Deep tunnelling of CD₃ in methanesulfonyl fluoride

The CD₃ group of methanesulfonyl fluoride (SMILES CS(=O)(=O)F) turns about its C–S bond. In cm⁻¹, on 2π-periodic functions,

H = −2.71 d²/dφ² + V, V = 975(1 − cos 3φ)/2 − 4(1 − cos 6φ)/2.

V was fitted to MP2/def2-TZVP energies along a relaxed scan, and F = 2.71 comes from the reduced moment of inertia; the rounded numbers define H.

The ground state, of energy E₀, has period 2π/3. The lowest level whose state gains a phase exp(2πi/3) over that angle lies higher by δ. Bound δ without subtracting two energies. All claims are about this model, not about experiment.

Bounds on E₀, δ and the integrals M and R are rounded outwards (lower ones down, upper ones up), but the tabulated q± and ψ± to the nearest. Ratios, percentages and bounds on δ come from the printed numbers.

Put θ = 3φ, let ψ be the ground state, and write M = ∫ψ² dθ and R = ∫ψ⁻² dθ over one period. Write the other state as fψ, with f(θ + 2π) = exp(2πi/3)f(θ). Then δ = min 24.39∫ψ²|f′|²/∫ψ²|f|². Over any period f changes by √3|f|, so by Cauchy–Schwarz 3|f|² ≤ R∫ψ²|f′|², and δ ≥ 73.17/(MR). Since 4·4 < 975, V rises all the way from θ = 0 to π, and ψ falls. Now try f = 1 + (exp(2πi/3) − 1)t, with t(θ) = R⁻¹∫₀^θ ψ⁻². It has |f|² = 1 − 3t(1 − t), and ψ²t ≤ θ/R up to π, so ∫ψ²|f|² ≥ M − 3π²/R and δ ≤ 73.17/(MR − 3π²).

A rough E₀ is enough. With c = cos θ, exp(3c) has local energy 263.99 − 414.33c + 223.51c² ≥ 71.9, which is Barta's lower bound. The state cos^12(θ/2) has ⟨c⟩ = 12/13 and energy 24.39·12²/92 + 975/26 − 4·25/(13·14) ≈ 38.18 + 37.50 − 0.55. So 71.9 ≤ E₀ ≤ 75.2.

Start at the barrier top with ψ = 1, ψ′ = 0, and follow ψ″ = qψ, q = (V − E₀)/24.39, into the well. By Sturm's comparison a larger q makes ψ larger. On 8 steps of 22.5°, use q₊ = (max V − 71.9)/24.39 or q₋ = (min V − 75.2)/24.39, with values of ψ± at each step's end:

θ | V | q₋ | q₊ | ψ₋ | ψ₊
180° to 157.5° | 975.0 to 937.3 | 35.35 | 37.03 | 5.21 | 5.50
157.5° to 135° | 937.3 to 830.2 | 30.96 | 35.48 | 47.4 | 57.2
135° to 112.5° | 830.2 to 670.6 | 24.41 | 31.09 | 351 | 528
112.5° to 90° | 670.6 to 483.5 | 16.74 | 24.55 | 1930 | 3920
90° to 67.5° | 483.5 to 297.5 | 9.116 | 16.88 | 7350 | 21700
67.5° to 45° | 297.5 to 140.8 | 2.689 | 9.251 | 18500 | 83300
45° to 22.5° | 140.8 to 36.5 | −1.586 | 2.824 | 29900 | 212000
22.5° to 0° | 36.5 to 0.0 | −3.083 | −1.450 | held | 347000

The first entries are cosh(5.945π/8) and cosh(6.085π/8). ψ₋ is held constant from the step on which it would turn down, since the true ψ keeps rising. Integrating exactly, M ≤ 2∫ψ₊² ≤ 8.40×10¹⁰ and R ≤ 2∫ψ₋⁻² ≤ 0.3367, which already proves δ ≥ 2.58×10⁻⁹ cm⁻¹. The table refines the steps, and its starred rows use 74.985 ≤ E₀ ≤ 74.986, from 13 plane waves and a Schur complement.

steps | M | R | δ | upper/lower | time
8 | [1.33×10⁹, 8.40×10¹⁰] | [0.3287, 0.3367] | [2.58×10⁻⁹, 1.68×10⁻⁷] | 65 | <1 ms
20 | [4.97×10⁹, 2.73×10¹⁰] | [0.3289, 0.3311] | [8.09×10⁻⁹, 4.48×10⁻⁸] | 5.5 | 4 ms
100 | [9.59×10⁹, 1.46×10¹⁰] | [0.32918, 0.33004] | [1.51×10⁻⁸, 2.32×10⁻⁸] | 1.54 | 6 ms
500 | [1.09×10¹⁰, 1.29×10¹⁰] | [0.32926, 0.32993] | [1.71×10⁻⁸, 2.04×10⁻⁸] | 1.19 | 40 ms
2500 | [1.11×10¹⁰, 1.26×10¹⁰] | [0.32928, 0.32991] | [1.76×10⁻⁸, 2.01×10⁻⁸] | 1.14 | 200 ms
2500* | [1.126×10¹⁰, 1.141×10¹⁰] | [0.3298560, 0.3298658] | [1.944×10⁻⁸, 1.971×10⁻⁸] | 1.014 | 200 ms
20000* | [1.1326×10¹⁰, 1.1346×10¹⁰] | [0.3298602, 0.3298616] | [1.9550×10⁻⁸, 1.9586×10⁻⁸] | 1.0018 | 1.4 s

At 2500 steps the rough E₀ accounts for 89% of ln(upper/lower). In the end E₀ is known to 0.001 cm⁻¹ and δ to 3.6×10⁻¹¹, or 0.18% of itself; subtraction would need both levels to 13 digits (uncertified, it gives 1.9567×10⁻⁸). Half a tunnelling period of the CD₃ group in methanesulfonyl fluoride is about 0.00085 s. Mathieu's deep-well formula 146.34·√(2/π)·s^(3/4)·exp(−4√s), with s = 975/24.39 ≈ 39.9754 and the term −4(1 − cos 6φ)/2 ignored, gives 1.93×10⁻⁸, or 0.987 times the lower bound.

Gaps and ratios use the printed bounds unless stated. Intermediate decimals and uncertified values are each rounded from full precision. The final bounds are the row with 20000 steps, and the worked staircase is the first row.